A lower bound on the ¹S energy of As²⁵⁺ from three moments of the distance between electrons

In As²⁵⁺, N = 8 electrons move around a fixed nucleus of charge Z = 33. In atomic units their nonrelativistic Hamiltonian is H = Σ h_i + Σ 1/r_ij, with h = −½∇² − Z/r and the second sum over the 28 pairs. We bound E, the lowest energy with total spin S = 0, orbital angular momentum L = 0 and even parity, in the continuum and not just in a basis set. H conserves those and the z components of S and L, so we fix them all. States and levels of H always mean those of this sector. Working is shown rounded, but the final bounds have been verified in interval arithmetic from the exact integrals. Bounds on E are rounded outwards, and the windows between them come from the printed numbers. Some other working uses unrounded values, so its last digits may not match, and a number printed as zero may only be small.

Shells and pairs
The levels of h are −Z²/2n², which is −544.5 for the K shell (1s) and −136.125 for the L shell (2s and 2p). Call everything orthogonal to them external, or X. There h ≥ −Z²/18 = −60.5. The lowest occupation of the shells is K²L⁶, with a one-electron energy of −(7/4)Z² = −1905.75. It has two ¹S terms, from the configurations A = 1s² 2s² 2p⁴ and B = 1s² 2p⁶.

The mean of any function of r₁₂ in a pair state is a combination of the direct and exchange radial integrals F^k and G^k of its k-th Legendre component. For Z = 1 these are:
integral | r₁₂ | 1/r₁₂ | 1/r₁₂²
F⁰(1s,1s) | 35/16 | 5/8 | 2/3
F⁰(1s,2s) | 1007/162 | 17/81 | 0.09007
G⁰(1s,2s) | −896/19683 | 16/729 | 512/10935
F⁰(1s,2p) | 2549/486 | 59/243 | 0.08833
G¹(1s,2p) | −896/2187 | 112/2187 | 256/3645
F⁰(2s,2s) | 2167/256 | 77/512 | 4/105
F⁰(2s,2p) | 2001/256 | 83/512 | 17/420
G¹(2s,2p) | −837/256 | 45/512 | 3/56
F⁰(2p,2p) | 1815/256 | 93/512 | 11/210
F²(2p,2p) | −165/256 | 45/512 | 2/21

They scale as 1/Z, Z and Z². Here are the pair states at Z = 33, with the mean number of pairs that the ¹S terms have in each.
pair | number in A | number in B | integrals | ⟨r₁₂⟩ | ⟨1/r₁₂⟩ | ⟨1/r₁₂²⟩
1s² ¹S | 1 | 1 | F⁰ | 0.06629 | 20.62 | 726.0
1s2s ¹S | 1 | 0 | F⁰ + G⁰ | 0.1870 | 7.650 | 149.1
1s2s ³S | 3 | 0 | F⁰ − G⁰ | 0.1897 | 6.202 | 47.09
1s2p ¹P° | 2 | 3 | F⁰ + (1/3)G¹ | 0.1548 | 8.576 | 121.7
1s2p ³P° | 6 | 9 | F⁰ − (1/3)G¹ | 0.1631 | 7.449 | 70.70
2s² ¹S | 1 | 0 | F⁰ | 0.2565 | 4.963 | 41.49
2s2p ¹P° | 2 | 0 | F⁰ + (1/3)G¹ | 0.2038 | 6.316 | 63.52
2s2p ³P° | 6 | 0 | F⁰ − (1/3)G¹ | 0.2699 | 4.383 | 24.63
2p² ¹S | 4/3 | 1 | F⁰ + (2/5)F² | 0.2070 | 7.154 | 98.53
2p² ³P | 3 | 9 | F⁰ − (1/5)F² | 0.2188 | 5.414 | 36.30
2p² ¹D | 5/3 | 5 | F⁰ + (1/25)F² | 0.2141 | 6.110 | 61.19
The pairs 2s² ¹S and 2p² ¹S have the same symmetry. The element between them, −G¹(2s,2p)/√3, is 0.05720 for r₁₂, −1.675 for 1/r₁₂ and −33.68 for 1/r₁₂². That is all that connects A and B.

The upper bound
Summed over the pairs, the repulsion is 20.62 + 7.650 + 3·6.202 + 2·8.576 + 6·7.449 + 4.963 + 2·6.316 + 6·4.383 + (4/3)·7.154 + 3·5.414 + (5/3)·6.110 = 188.6 in A, likewise 199.8 in B, and −1.7 between them. The lower eigenvalue of that matrix is 188.3, so the hydrogenic state has the energy −1717.4. With Z − q in place of Z in its orbitals, it has −(7/4)(Z² − q²) + 5.707(Z − q). That is least at q = 1.63, and gives E ≤ −1722.0. Hydrogenic orbitals with the separate charges 32.6 for 1s, 31.1 for 2s and 29.7 for 2p, made orthogonal in order of n, give E ≤ −1724.4 from A alone.

A first lower bound
Bazley's inequality says that 1/r₁₂ ≥ Π(Π r₁₂ Π)⁻¹Π for any projector Π on pair states. For each pair we may choose Π according to where the other electrons are, since that commutes with everything that acts on the pair. Take Π to project on the KK, KL or LL pair states, whichever makes the number of K electrons 2. The resulting Hamiltonian conserves the occupation of the shells. With two K electrons, each pair within the K and L shells keeps a repulsion of 1/⟨r₁₂⟩. The exception is 2s² ¹S with 2p² ¹S, whose 2 × 2 matrix has to be inverted. That gives them 4.154 and 5.147, with −1.148 between them. All other pairs keep nothing.

In K²L⁶ the repulsion kept is 15.09 + 5.348 + 3·5.270 + 2·6.460 + 6·6.132 + 4.154 + 2·4.906 + 6·3.705 + (4/3)·5.147 + 3·4.571 + (5/3)·4.672 = 150.5 in A, likewise 159.3 in B, and −1.1 between them. The lower eigenvalue of that matrix is 150.4, which gives an energy of −1755.4. In K²L⁵X, the K and L electrons must have spin 1/2. Of such terms, 1s² 2s² 2p³ ²D° keeps the least repulsion, 15.09 + 5.348 + 3·5.270 + (3/2)·6.460 + (9/2)·6.132 + 4.154 + (3/2)·4.906 + (9/2)·3.705 + (3/2)·4.571 + (3/2)·4.672 = 115.6. In the same way, each other occupation that occurs in the sector has a floor under its energy.
occupation | one-electron energy ≥ | lowest term | repulsion kept | floor
K²L⁵X | −1830.1 | 1s² 2s² 2p³ ²D° | 115.6 | −1714.5
K²L⁴X² | −1754.5 | 1s² 2s² 2p² with 1s² 2p⁴ ³P | 85.8 | −1668.7
KL⁷ | −1497.4 | – | 0 | −1497.4
KL⁶X | −1421.8 | – | 0 | −1421.8
KL⁵X² | −1346.1 | – | 0 | −1346.1
L⁸ | −1089.0 | – | 0 | −1089.0
L⁷X | −1013.4 | – | 0 | −1013.4
L⁶X² | −937.8 | – | 0 | −937.8
Of the remaining occupations that symmetry doesn't rule out, K²L³X³ has the lowest floor, −1618.2.
Every floor is higher, so E ≥ −1755.4.

Spending the spare energy
The other occupations have energy to spare, and we can trade it for more repulsion in the lowest one. Write V = 1/r₁₂, W = Π(Π r₁₂ Π)⁻¹Π and Q = 1 − Π. Bazley's inequality loses Δ = ΠVΠ − W. For any operator Y, expanding (1 − r₁₂Y)†V(1 − r₁₂Y) ≥ 0 gives V ≥ Y + Y† − Y†r₁₂Y. With Y = (1 − τ)W + τVΠ, that is V ≥ ΠVΠ − (1 − τ)²Δ + τ(QVΠ + ΠVQ). The last term takes the pair out of Π, and we remove it by completing a square with any κ > 0:
V ≥ ΠVΠ − (1 − τ)²Δ − τ²σ²/κ − κQ, where σ² = ΠV²Π − (ΠVΠ)².
The best τ is Δκ/(Δκ + σ²), which recovers τΔ. In return, a pair that is outside Π now attracts with strength κ. We use this only where the other electrons' shells are those of K²L⁶ less a pair in Π, with its own κ and τ for KK, KL and LL pairs, and keep Bazley's inequality elsewhere.

For example, 1s2p ³P° has Δ = 7.449 − 1/0.1631 = 1.32 and σ² = 70.70 − 7.449² = 15.2. For small κ a class of pairs recovers about κΔ²/σ². Summed over the pairs:
pairs | Δ | σ² | Δ²/σ² in A
KK | 5.54 | 301 | 0.10
KL | 17.2 in A, 18.2 in B | 304 in A, 281 in B | 0.98
LL | 15.3 in A, 16.8 in B, −0.527 between | 214 in A, 227 in B, −13.4 between | 1.1

Each other occupation pays for every pair whose removal leaves the same shells as removing a pair from K²L⁶. Its spare energy, the height of its floor above −1755.4, has to cover both that payment and the gain in the bound.
occupation | spare energy | payment
K²L⁵X | 40.8 | 2κ_KL + 5κ_LL
K²L⁴X² | 86.7 | κ_LL
KL⁷ | 258.0 | 7κ_KK + 21κ_KL
KL⁶X | 333.6 | κ_KK + 6κ_KL
KL⁵X² | 409.3 | κ_KL
L⁸ | 666.4 | 28κ_KK
L⁷X | 742.0 | 7κ_KK
L⁶X² | 817.6 | κ_KK

The occupation with the least to spare for each payment is K²L⁵X. A unit of its spare energy buys at first 0.98/2 = 0.49 from KL pairs or 1.1/5 = 0.22 from LL pairs. It pays nothing for KK pairs, so only the other occupations limit κ_KK. We optimize the prices in several forms, to two digits, and note which occupation has the least left over.
form | κ_KK | κ_KL | κ_LL | least left over | gain
all equal | 4.7 | 4.7 | 4.7 | K²L⁵X | 7.9
only KK pairs | 23 | 0 | 0 | L⁸ | 1.6
only KK and KL pairs | 0 | 11 | 0 | K²L⁵X | 6.6
only KK and LL pairs | 23 | 0 | 6.8 | K²L⁵X | 6.6
all free | 13 | 7.5 | 3.3 | K²L⁵X | 9.1

The proof
KK pairs: σ²/κ is 301/13 = 23.1, so take τ = 0.19 ≈ 5.54/(5.54 + 23.1). The loss is 0.81²·5.54 + 0.19²·23.1 = 4.47.
KL pairs: σ²/κ is 304/7.5 = 40.5, so take τ = 0.30 ≈ 17.2/(17.2 + 40.5). The loss is 0.70²·17.2 + 0.30²·40.5 = 12.1 in A, 12.3 in B.
LL pairs: σ²/κ is 214/3.3 = 64.8, so take τ = 0.19 ≈ 15.3/(15.3 + 64.8). The loss is 0.81²·15.3 + 0.19²·64.8 = 12.4 in A, 13.5 in B, −0.492 between.
So K²L⁶ keeps a repulsion of 159.6 in A, 169.6 in B and −1.2 between them, with the lower eigenvalue 159.5, for an energy of −1746.2. After paying, the lowest other floors are −1714.5 − 2·7.5 − 5·3.3 = −1746.0 for K²L⁵X, −1497.4 − 7·13 − 21·7.5 = −1745.9 for KL⁷ and −1668.7 − 3.3 = −1672.0 for K²L⁴X².

Result
−1746.3 ≤ E ≤ −1724.4. The window of 21.9 is 12% of the hydrogenic state's repulsion, where Bazley's inequality alone left 31.0.